Spectral gap of a quantum graph with eleven vertices and 18 wires

The wires are AB, AC, AD, AF, BI, BJ, CG, CI, DG, EF, FG, GJ, HI, HK of length 1; BC, DE, EH, IJ of length 2. The Hamiltonian is −d²/dx², with ψ continuous and outgoing slopes that add up to zero at each vertex, so λ₁ = 0. Bound the gap λ₂. Does deleting a wire raise it or lower it?

Bounds are rounded outwards (lower ones down, upper ones up). Percentages and ratios come from the printed bounds.

Cutting HK disconnects the graph, so rearrangement compares it only with an interval of the same length 22 (Nicaise): λ₂ ≥ π²/484 ≥ 0.0203.

From above, take ψ linear on each wire, with A = −3, B = −3, C = −3, D = −2, E = 3, F = −1, G = −3, H = 9, I = 1, J = −3, K = 12.

wire | ℓ | ∫ψ′² | ∫ψ | ∫ψ²
AB | 1 | 0 | −3 | 9
AC | 1 | 0 | −3 | 9
AD | 1 | 1 | −5/2 | 19/3
AF | 1 | 4 | −2 | 13/3
BC | 2 | 0 | −6 | 18
BI | 1 | 16 | −1 | 7/3
BJ | 1 | 0 | −3 | 9
CG | 1 | 0 | −3 | 9
CI | 1 | 16 | −1 | 7/3
DE | 2 | 25/2 | 1 | 14/3
DG | 1 | 1 | −5/2 | 19/3
EF | 1 | 16 | 1 | 7/3
EH | 2 | 18 | 12 | 78
FG | 1 | 4 | −2 | 13/3
GJ | 1 | 0 | −3 | 9
HI | 1 | 64 | 5 | 91/3
HK | 1 | 9 | 21/2 | 111
IJ | 2 | 8 | −2 | 14/3
all | 22 | 339/2 | −9/2 | 320

With its mean removed, λ₂ ≤ (339/2)/(320 − (−9/2)²/22) = 14916/28079 ≤ 0.5313.

On all such functions, ∫ψ′² − 0.51∫ψ² has the diagonal (3.32, 2.65, 2.65, 1.82, 1.15, 2.49, 3.32, 1.82, 2.65, 1.82, 0.83) and the off-diagonals −1.085 for ℓ = 1 and −0.67 for ℓ = 2. Of its pivots 3.32, 2.30, 1.84, 1.27, 0.796, −0.686, 16.0, 1.72, 1.73, 1.22, 0.037, one is negative, so these functions' gap exceeds 0.51. The rest of a general ψ vanishes at the vertices, adds its energy without a cross term, and costs at least π²/4. By Cauchy–Schwarz, 1/λ₂ ≤ 1/0.51 + 4/π², so λ₂ ≥ 0.4226. Dividing the wires into equal elements, the same two arguments give:

length | nodes | lower | upper | width/upper | time
1 | 15 | 0.478 | 0.503 | 5.0% | 3 ms
1/2 | 37 | 0.4818 | 0.4879 | 1.3% | 5 ms
1/4 | 81 | 0.4826 | 0.4842 | 0.33% | 7 ms
1/8 | 169 | 0.48285 | 0.48323 | 0.079% | 30 ms

On a wire of length ℓ, a solution of energy k² is fixed by its end values, which allows an exact count. The number of levels below k² is Σ⌊kℓ/π⌋ plus the number of negative Gaussian pivots of the vertex matrix with diagonal Σ cot kℓ and off-diagonals −1/sin kℓ.

Here every kℓ is below π, so only the pivots count.

k | pivots, A to K | count
0.69492 | 4.80, 3.27, 2.56, 1.78, 0.984, −1.72, 16.5, 2.41, 2.30, 1.33, 4.0×10⁻⁵ | 1
0.69493 | 4.80, 3.27, 2.56, 1.78, 0.984, −1.72, 16.5, 2.41, 2.30, 1.33, −2.1×10⁻⁵ | 2

The count alone gives 0.482913 ≤ λ₂ ≤ 0.482928, and its lower bound is 24 times the first one.

Deleting a wire removes both a connection and some length. The same count is repeated for each wire that lies on a loop.

deleted | trial ψ at its vertices | new λ₂ ≥ | new λ₂ ≤ | change of midpoint
HI | 9, 1 | 0.17757 | 0.17758 | −63%
EH | 3, 9 | 0.34898 | 0.34899 | −28%
DE | −2, 3 | 0.42853 | 0.42854 | −11%
BI | −3, 1 | 0.42166 | 0.42167 | −13%
CI | −3, 1 | 0.40830 | 0.40831 | −15%
EF | 3, −1 | 0.34246 | 0.34247 | −29%
IJ | 1, −3 | 0.46514 | 0.46515 | −3.7%
AF | −3, −1 | 0.44090 | 0.44091 | −8.7%
FG | −1, −3 | 0.43895 | 0.43896 | −9.1%
AD | −3, −2 | 0.45755 | 0.45756 | −5.3%
DG | −2, −3 | 0.45605 | 0.45606 | −5.6%
AB | −3, −3 | 0.44420 | 0.44421 | −8.0%
AC | −3, −3 | 0.48856 | 0.48857 | +1.2%
BC | −3, −3 | 0.50626 | 0.50627 | +4.8%
BJ | −3, −3 | 0.49513 | 0.49514 | +2.5%
CG | −3, −3 | 0.48796 | 0.48797 | +1.0%
GJ | −3, −3 | 0.42336 | 0.42338 | −12%

Among these, the largest rise is 4.8%, for BC, and the largest fall is 63%, for HI.